Free energy of the three-state Potts ferromagnet on the square lattice

The infinite square lattice has a site at each integer (x,y). Bonds join sites that differ by (1,0) or (0,1). Each site has one of the colours a, b, c, and δᵢⱼ is 1 for equal colours and 0 otherwise. The Boltzmann weight has a factor 2^δᵢⱼ for each bond. Z sums these weights on a box of N sites with free boundaries. Bound p = lim (ln Z)/N, which is −βf per site.

Bounds are rounded outwards (lower ones down, upper ones up). Gaps and percentages come from the printed numbers.

The best product state found is uniform. By Gibbs–Bogoliubov, p is at least any state's entropy plus its mean log weight, here ln 3 + (2/3) ln 2, so p ≥ 1.5607.

Order the sites by y, then x, and write the weight as a product of one factor W per site, which depends on that site and on a few earlier ones, its shield. Summing over the last site turns its W into a number R(shield), and so on backwards, so each site multiplies Z by between min R and max R. Moving a positive factor from some sites in one W to their translates in another leaves p unchanged, and can make R more even. Site 0 is the origin, and its shield is the first k of 1, 2, … = (−1,0), (0,−1), (1,−1), (2,−1), (3,−1), (−2,0), (4,−1), (−3,0), (5,−1). Shield states are listed up to permuting the colours.

With nothing moved, only the sites that interact with site 0 matter.
W = 2^(δ₀₁ + δ₀₂), so R(aa) = 4 + 2 = 6, R(ab) = 2×2 + 1 = 5.
Hence 5 ≤ e^p ≤ 6, and 1.609 ≤ p ≤ 1.792.

At k = 3, move factors from 1,2 to 0,3 and 2,3 to 1,0.
W = 2^(δ₀₁ + δ₀₂) · (11/9)^(δ₀₃ − δ₁₂) · (20/19)^(δ₀₁ − δ₂₃), so R(aaa) = 4 + 2×171/220 = 611/110, R(aab) = 720/209 + 1 + 9/11 = 100/19, R(aba) = 440/171 + 2 + 1 = 953/171, R(abb) = 2 + 209/90 + 19/20 = 949/180, R(abc) = 40/19 + 2 + 11/9 = 911/171.
Hence 100/19 ≤ e^p ≤ 953/171, and 1.660 ≤ p ≤ 1.718.

At k = 4, move factors from 1,2 to 0,3; 1,3 to 0,4 and 2,3 to 1,0.
W = 2^(δ₀₁ + δ₀₂) · (16/13)^(δ₀₃ − δ₁₂) · (21/20)^(δ₀₄ − δ₁₃) · (35/33)^(δ₀₁ − δ₂₃), so R(aaaa) = 5.459, R(aaab) = 5.305, R(aaba) = 5.432, R(aabb) = 5.309, R(aabc) = 3.447 + 1 + 0.853 = 5.300, R(abaa) = 2.611 + 1.905 + 0.952 = 5.468, R(abab) = 5.439, R(abac) = 5.391, R(abba) = 5.364, R(abbb) = 5.380, R(abbc) = 5.311, R(abca) = 5.458, R(abcb) = 5.452, R(abcc) = 5.414.
Hence, rounding outwards, 5.300 ≤ e^p ≤ 5.468, and 1.667 ≤ p ≤ 1.699.

Next, arbitrary moved factors are optimized for each side separately, the lower one by a local search. The upper bound is then the Markov entropy decomposition, which replaces the entropy per site by that of a site given its shield. Gaps are relative to Δ = p − 1.5607, the gain over uniformly random states, which is 0.123 at the midpoint of the best bounds.
k | shield states | p ≥ | p ≤ | gap/Δ | time
2 | 2 | 1.609 | 1.792 | 149% | 0.07 s
3 | 5 | 1.664 | 1.716 | 42% | 0.07 s
4 | 14 | 1.675 | 1.694 | 15% | 0.08 s
5 | 41 | 1.676 | 1.693 | 14% | 0.09 s
6 | 122 | 1.6806 | 1.6865 | 4.8% | 0.1 s
7 | 365 | 1.6812 | 1.6859 | 3.8% | 0.2 s
8 | 1,094 | 1.6824 | 1.6843 | 1.5% | 0.7 s
9 | 3,281 | 1.6825 | 1.6841 | 1.3% | 5 s

Adding (1,−1) at k = 3 divides the gap by 3.5, while adding (3,−1) at k = 5 removes 11% of it. The Bethe approximation, 1.6740, lies 6.9% of Δ below the best lower bound. At k = 7, the upper bound is 1.792 with nothing moved, no better with one-site factors, 1.6896 with pairs, 1.6860 with triples and 1.6859 with four-site factors, as with all factors.

The local distribution that attains the k = 9 upper bound has, uncertified, ⟨δᵢⱼ⟩ = 0.535, against 0.333 in the product state. With the weight 2^(δᵢⱼ) changed to w^(δᵢⱼ), the bounds on p are these.
w | product state ≥ | k = 7 ≥ | k = 7 ≤
5/4 | 1.247 | 1.2587655 | 1.2587739
3/2 | 1.368 | 1.40770 | 1.40791
5/3 | 1.439 | 1.50201 | 1.50276
2 | 1.560 | 1.6812 | 1.6859
5/2 | 1.891 | 1.933 | 1.960
3 | 2.223 | 2.229 | 2.246
5 | 3.221 | 3.22239 | 3.22269